Delsarte–Yudin bounds for 43 particles on the sphere S² with the flat-topped repulsion exp(−(r/1.5)⁴)

N = 43 classical particles lie on the unit sphere in ℝ³, and r is the chord between two. The energy E sums exp(−(r/1.5)⁴) over all 903 pairs, and E₀ is its minimum. Particles may coincide.

Bounds, including those on the energy's second difference in N, are rounded outwards (lower ones down, upper ones up). Gaps and the slack on the trial come from the printed bounds, and shares of the slack are rounded so that they add up.

Write exp(−(r/1.5)⁴) as f(t), with t = x·y = 1 − r²/2. The zonal polynomials of S² are P₁ = t, P₂ = (3t² − 1)/2, P₃ = (5t³ − 3t)/2, P₄ = (35t⁴ − 30t² + 3)/8, P₅ = (63t⁵ − 70t³ + 15t)/8, … By the addition theorem, each structure factor S_k = 1 + (2/43) Σ_pairs P_k(t) is a sum of squares. For h = Σ c_k P_k,
E = 924.5 c₀ − 21.5 h(1) + Σ_pairs (f − h) + 21.5 Σ_(k≥1) c_k S_k,
so E₀ ≥ 924.5 c₀ − 21.5 h(1) if h ≤ f and c₁, c₂, … ≥ 0. Numerically f = 0.493 + 0.569 P₁ + 0.0544 P₂ − 0.0940 P₃ − 0.0284 P₄ + 0.00405 P₅ + 0.00281 P₆ + … The negative P₃ term rules out h = f.

Linear programs find h, and interval arithmetic proves h ≤ f. The dual optimum (uncertified) gives a particle w partners at each contact point t, and its first negative S_k shows the least degree worth trying next.
degree | t (w) with w ≥ 0.01 | f(t) | lower bound | next S_k ≤ −0.002 (k ≤ 30) | seconds
1 | −0.261 (34.1), 1 (7.9) | 0.285, 1 | 378.56 | S₂ = −4.7 | 0.04
2 | −0.333 (32.3), 1 (9.8) | 0.246, 1 | 379.813 | – | 0.04

The best of 300 descents puts the particles on 4 sites, to within r = 0.02: 3 sites holding 11 and 1 site holding 10. Pairs of sites lie at t = −0.349 (×3), −0.317 (×3). Its S_k start 0.0048, 0.055, 24, 11, 0.084, 17. Its verified energy gives 379.813 ≤ E₀ ≤ 379.957. Random positions average 444.78, so the correlation energy (the amount that the upper bound saves) is 64.82. Relative to the correlation energy, the gap is 2.2% at degree 1 and 0.22% at 2.

A short certificate is exactly
h = 0.43408 + 0.5415 P₁ + 0.0244 P₂,
with h ≤ f proved on 10 subintervals. It has h(1) = 0.99998 against f(1) = 1, so E₀ ≥ 379.807. Its slack on the trial is 0.150. From unrounded values, the S_k supply 56.7% of that, including S₁ (37.4%) and S₂ (19.3%). The table shares out the rest, assigning the trial's pairs to the nearest local minimum of f − h.
t | P₁, P₂ | f | h | pairs | share of slack
−0.333 | −0.333, −0.334 | 0.24562 | 0.24562 | 693 | 40.5%
1 | 1, 1 | 1.00000 | 0.99998 | 210 | 2.8%

The same h gives E₀ ≥ 0.21704N² − 0.49999N for every N.
N | lower | trial's sites × occupancy | upper
41 | 344.344 | 1×11 + 3×10 | 344.503
42 | 361.858 | 2×11 + 2×10 | 362.062
43 | 379.807 | 3×11 + 1×10 | 379.957
44 | 398.18988 | 4×11 | 398.19637
45 | 417.006 | 1×12 + 3×11 | 417.165
With the best bounds for 43, this puts E₀(44) − 2E₀(43) + E₀(42) between 0.13 and 0.64.

Must particles come close? If all pairs have r ≥ r₀, h ≤ f is only needed there, and degree 30 gives E ≥ 379.855 for r₀ = 0.02 and E ≥ 380.079 for r₀ = 0.05. The last exceeds the upper bound, so every ground state has a pair with r < 0.05.